A ground-state bootstrap for a spin-½ chain with XZ, ZX and X terms

Each site n ∈ ℤ has a spin ½, with Pauli matrices Xₙ, Yₙ, Zₙ, and

H = Σₙ [XₙZₙ₊₁ + ZₙXₙ₊₁ − 1.5 Xₙ].

Without a trial state, bound ⟨ZₙXₙ₊₁⟩ and the energy per site, e, in every translation-invariant ground state.

Bounds are rounded outwards (lower ones down, upper ones up). Widths and percentages come from the printed bounds.

A ground state is stationary and no local operator A can lower its energy, so ⟨[H, A]⟩ = 0 and ⟨A†[H, A]⟩ ≥ 0. Here

[H, Xₙ] = 2i(Xₙ₋₁Yₙ + YₙXₙ₊₁),
[H, Yₙ] = 2i(−1.5Zₙ − Xₙ₋₁Xₙ + Zₙ₋₁Zₙ − XₙXₙ₊₁ + ZₙZₙ₊₁),
[H, Zₙ] = 2i(1.5Yₙ − Zₙ₋₁Yₙ − YₙZₙ₊₁).

A semidefinite program over locally translation-invariant density matrices on three spins gives only ⟨ZₙXₙ₊₁⟩ ≥ −0.708. Each line adds one equation, or the real part of one inequality, rescaled and with its strings translated to the origin. It was picked for its gain and brevity, from up to 12 violated ones tried at that step. Its value at the previous optimum and the program's new bound follow.
- A = Y₁X₂: ⟨2X₁ + 3Z₁X₂ + 2X₁X₂X₃ − 2Y₁Y₂X₃ − 2Z₁Z₂X₃⟩ = 0 (was −2.12), and now ⟨ZₙXₙ₊₁⟩ ≥ −0.615.
- A = X₁Y₂ + 2iX₁Z₂ + Y₁Z₂: ⟨13X₁ + 2Z₁ − 28X₁Z₂ + 4Y₁Y₂ + 8Z₁X₂ + 4X₁X₃ + 4Z₁Z₃ + 8X₁Z₂X₃ − 8Z₁X₂Z₃⟩ ≥ 12 (was −7.60), and now ⟨ZₙXₙ₊₁⟩ ≥ −0.601.
- A = Z₁Y₂: ⟨2Z₁ + 3Y₁Y₂ − 3Z₁Z₂ − 2Z₁X₂X₃ − 2Z₁Y₂Y₃ + 2Z₁Z₂Z₃⟩ = 0 (was 0.82), and now ⟨ZₙXₙ₊₁⟩ ≥ −0.597.
- A = Z₁Y₂X₃: ⟨Y₁Y₂X₃ − Z₁Z₂X₃⟩ = 0 (was −0.36), and now ⟨ZₙXₙ₊₁⟩ ≥ −0.589.

Starting afresh from ⟨ZₙXₙ₊₁⟩ ≤ 0.708:
- A = X₁ − iY₁X₂ + Z₁X₂: ⟨8X₁ + 4Z₁ − 4X₁Z₂ − 15Z₁X₂ − 4X₁X₃ + 2X₁X₂X₃ + 4X₁Z₂X₃ + 2Y₁Y₂X₃ + 2Z₁Z₂X₃⟩ ≥ 10 (was −10.61), and now ⟨ZₙXₙ₊₁⟩ ≤ −0.377.
- A = Y₁: ⟨3Z₁ + 4X₁X₂ − 4Z₁Z₂⟩ = 0 (was 2.15), and now ⟨ZₙXₙ₊₁⟩ ≤ −0.384.
- A = X₁Y₂Z₃: ⟨X₁Y₂Y₃ − X₁Z₂Z₃⟩ = 0 (was −0.36), and now ⟨ZₙXₙ₊₁⟩ ≤ −0.388.
- A = 2Y₁ + 2iZ₁ + iX₁X₂: ⟨14X₁ + 16Z₁ − 14X₁Z₂ − 4Y₁Y₂ − 17Z₁X₂ − 4X₁X₃ + 2X₁X₂X₃ − 2Y₁Y₂X₃ + 2Z₁Z₂X₃⟩ ≥ 16 (was 13.22), and now ⟨ZₙXₙ₊₁⟩ ≤ −0.401.

Starting afresh from e ≤ 2.292:
- A = 2Y₁Y₂ + Z₁X₂ + 2iZ₁Y₂: ⟨59X₁ + 28Z₁ − 24X₁X₂ − 36X₁Z₂ − 44Z₁X₂ − 8X₁X₃ − 8Z₁Z₃ + 16X₁X₂Z₃ + 16X₁Z₂X₃ + 8Z₁X₂Z₃⟩ ≥ 24 (was −147.49), and now e ≤ 0.230.
- A = 2Y₂ + iX₁X₂ + X₁Y₂: ⟨7X₁ − 8Z₁ + 12X₁X₂ − 26X₁Z₂ − 8Y₁Y₂ − 22Z₁X₂ − 8X₁X₃ − 8X₁X₂Z₃ − 8X₁Z₂X₃ − 4X₁Z₂Z₃⟩ ≥ 8 (was −35.71), and now e ≤ −0.065.
- A = Y₁ + 2iZ₁ − iX₁Z₂: ⟨9X₁ + 6Z₁ − 8X₁Z₂ + 3Y₁Y₂ − 6Z₁X₂ + 3Z₁Z₂ + 2X₁Z₃ − 2X₁X₂Z₃ − 2Y₁Y₂Z₃ − 2Z₁Z₂Z₃⟩ ≥ 6 (was −0.17), and now e ≤ −0.122.

The state may be averaged over complex conjugation and over the Pauli strings that commute with H, which settles many equations. With the remaining ones that fit the window (for single strings A within it), and the inequalities of all A on k adjacent spins, the bounds are as follows. Where a smaller program happened to certify slightly more, the tables keep its bound. Widths are those of e, relative to the estimate |e| ≈ 2.27252 from the trial state below.

spins | k | equations | ⟨ZₙXₙ₊₁⟩ | e | width / |e| | time
3 | 2 | 7 | −0.576 to −0.501 | −2.281 to −2.048 | 10% | 0.06 s
4 | 3 | 22 | −0.5572 to −0.5479 | −2.2765 to −2.2714 | 0.22% | 0.5 s
5 | 3 | 94 | −0.55027 to −0.5480 | −2.272733 to −2.27175 | 0.043% | 2 s
6 | 3 | 376 | −0.55024 to −0.54951 | −2.272733 to −2.27235 | 0.017% | 34 s

A matrix-product state of bond dimension 16 has ⟨ZₙXₙ₊₁⟩ = −0.5497 and proves e ≤ −2.27252. On five spins:

conditions | ⟨ZₙXₙ₊₁⟩
equations only | −0.551 to 0.551
equations, k = 1 | −0.551 to 0.089
equations, k = 2 | −0.551 to −0.523
equations, k = 3 | −0.55027 to −0.5480
e ≤ −2.27252 only | −0.558 to −0.543
equations, k = 3, e ≤ −2.27252 | −0.55027 to −0.54966

The interval from commutators, of width 0.00227, is 6.6 times narrower than the one from the trial energy, of width 0.015. On five spins positivity alone gives e ≥ −2.272913, and commutators raise that to −2.272733, closing about 46% of its gap to −2.27252. Without a trial state, the best bounds are −0.55024 ≤ ⟨ZₙXₙ₊₁⟩ ≤ −0.54951 and −2.272733 ≤ e ≤ −2.27235. They come from the first table's row for six spins. The programs' certificates are not printed.